Building the Kantorovich potential of four electrons on 8 sites of a simple cubic lattice

A finite lattice model has four electrons, at most one per site. The sites are A (0,1,0), B (1,1,0), C (1,0,1), D (0,1,1), E (1,1,1), F (2,1,1), G (0,2,1), H (1,2,1). The Coulomb pair energy 36/r is rounded to w = 36, 25, 21, 18, 16 at squared distances r² = 1, 2, 3, 4, 5. The mean occupations are ρ = A 0.45, B 0.5, C 0.85, D 0.45, E 0.55, F 0.6, G 0.3, H 0.3. A plan is a mixture of configurations (lists of occupied sites) with these means, and V is the least mean repulsion of any plan. No quantum state with these occupations has less.

The pair energies are
   B  C  D  E  F  G  H
A 36 21 36 25 16 25 21
B    25 25 36 25 21 25
C       25 36 25 16 18
D          36 18 36 25
E             36 25 36
F                16 25
G                   36

Given any potential u on the sites, call a configuration's repulsion minus its sum of u its net energy. If c is the lowest of the 70 net energies, averaging gives V ≥ c + Σ u_i ρ_i. Start from the potential of ρ less the one unit of charge nearest the site (its own first), rounded: u = A 69, B 79, C 73, D 79, E 100, F 67, G 61, H 69. The lowest is BCDH, with c = 143 − 79 − 73 − 79 − 69 = −157, so V ≥ −157 + 302.35 = 145.35.

If every lowest configuration has at most k electrons in a set S, but ρ(S) > k, raising u on S by δ gains δ(ρ(S) − k), until a fuller configuration ties. Each step scans many sets for an S with a large gain. It lists the configurations that are lowest, then one that ties with them soonest and its present net energy.
1. S = CEF has ρ = 2 but gets 1 from BCDH. ACEG has 2 there, at 148 − 69 − 73 − 100 − 61 = −155, so δ = 2. Now u = (69, 79, 75, 79, 102, 69, 61, 69), c = −159, V ≥ 147.35.
2. S = EFH has ρ = 1.45 but gets 1 from ACEG, BCDF, BCDH. ACEH has 2 there, at 157 − 69 − 75 − 102 − 69 = −158, so δ = 1. Now u = (69, 79, 75, 79, 103, 70, 61, 70), c = −160, V ≥ 147.8.
3. S = CFGH has ρ = 2.05 but gets 2 from ACEG, ACEH, AEFG, BCDF, BCDH. ACFH has 3 there, at 126 − 69 − 75 − 70 − 70 = −158, so δ = 2. Now u = (69, 79, 77, 79, 103, 72, 63, 72), c = −164, V ≥ 147.9.
4. S = BCEFGH has ρ = 3.1 but gets 3 from ACEG, ACEH, ACFH, AEFG, BCDF, BCDH, CDFH. BCEG has 4 there, at 159 − 79 − 77 − 103 − 63 = −163, so δ = 1. Now u = (69, 80, 78, 79, 104, 73, 64, 73), c = −167, V ≥ 148.

The lowest configurations can now be mixed into ρ, and such a plan attains the bound:
probability | configuration | repulsion | sum of u
0.4 | BCDF | 25 + 25 + 25 + 25 + 25 + 18 = 143 | 310
0.25 | ACEH | 21 + 25 + 21 + 36 + 18 + 36 = 157 | 324
0.15 | AEFG | 25 + 16 + 25 + 36 + 25 + 16 = 143 | 310
0.1 | BCEG | 25 + 36 + 21 + 36 + 16 + 25 = 159 | 326
0.05 | ACEG | 21 + 25 + 25 + 36 + 16 + 25 = 148 | 315
0.05 | CDFH | 25 + 25 + 18 + 18 + 25 + 25 = 136 | 303
Hence V = 0.4·143 + 0.25·157 + 0.15·143 + 0.1·159 + 0.05·148 + 0.05·136 = 148, which is 35.07 below the mean field, Σ_{i<j} w_ij ρ_i ρ_j ≈ 183.07. Relative to that 35.07, the gap was 7.6% initially, 1.9% after step 1, 0.57% after step 2 and 0.29% after step 3.

Since c doesn't depend on ρ, the same u is a tangent bound for every other density:
charge moved | tangent bound | exact | an optimal plan
0.1 from D to B | 148 + 0.1·1 = 148.1 | 148.85 | 0.35 BCDF + 0.3 ACEH + 0.1 AEFG + 0.1 BCEG + 0.1 BCFG + 0.05 ABEF
0.2 from H to A | 148 − 0.2·4 = 147.2 | 150.35 | 0.35 BCDF + 0.15 ABCE + 0.15 ACEG + 0.15 AEFG + 0.1 ACDF + 0.1 ACEH
0.3 from C to A | 148 − 0.3·9 = 145.3 | 150.45 | 0.25 AEFG + 0.2 ABDF + 0.2 ACEH + 0.15 BCDF + 0.1 BCDH + 0.05 ABCE + 0.05 ACEG
0.45 from D to E | 148 + 0.45·25 = 159.25 | 162.9 | 0.4 ACEF + 0.25 BCEH + 0.15 BEFG + 0.1 BCEG + 0.05 ACEH + 0.05 CEFG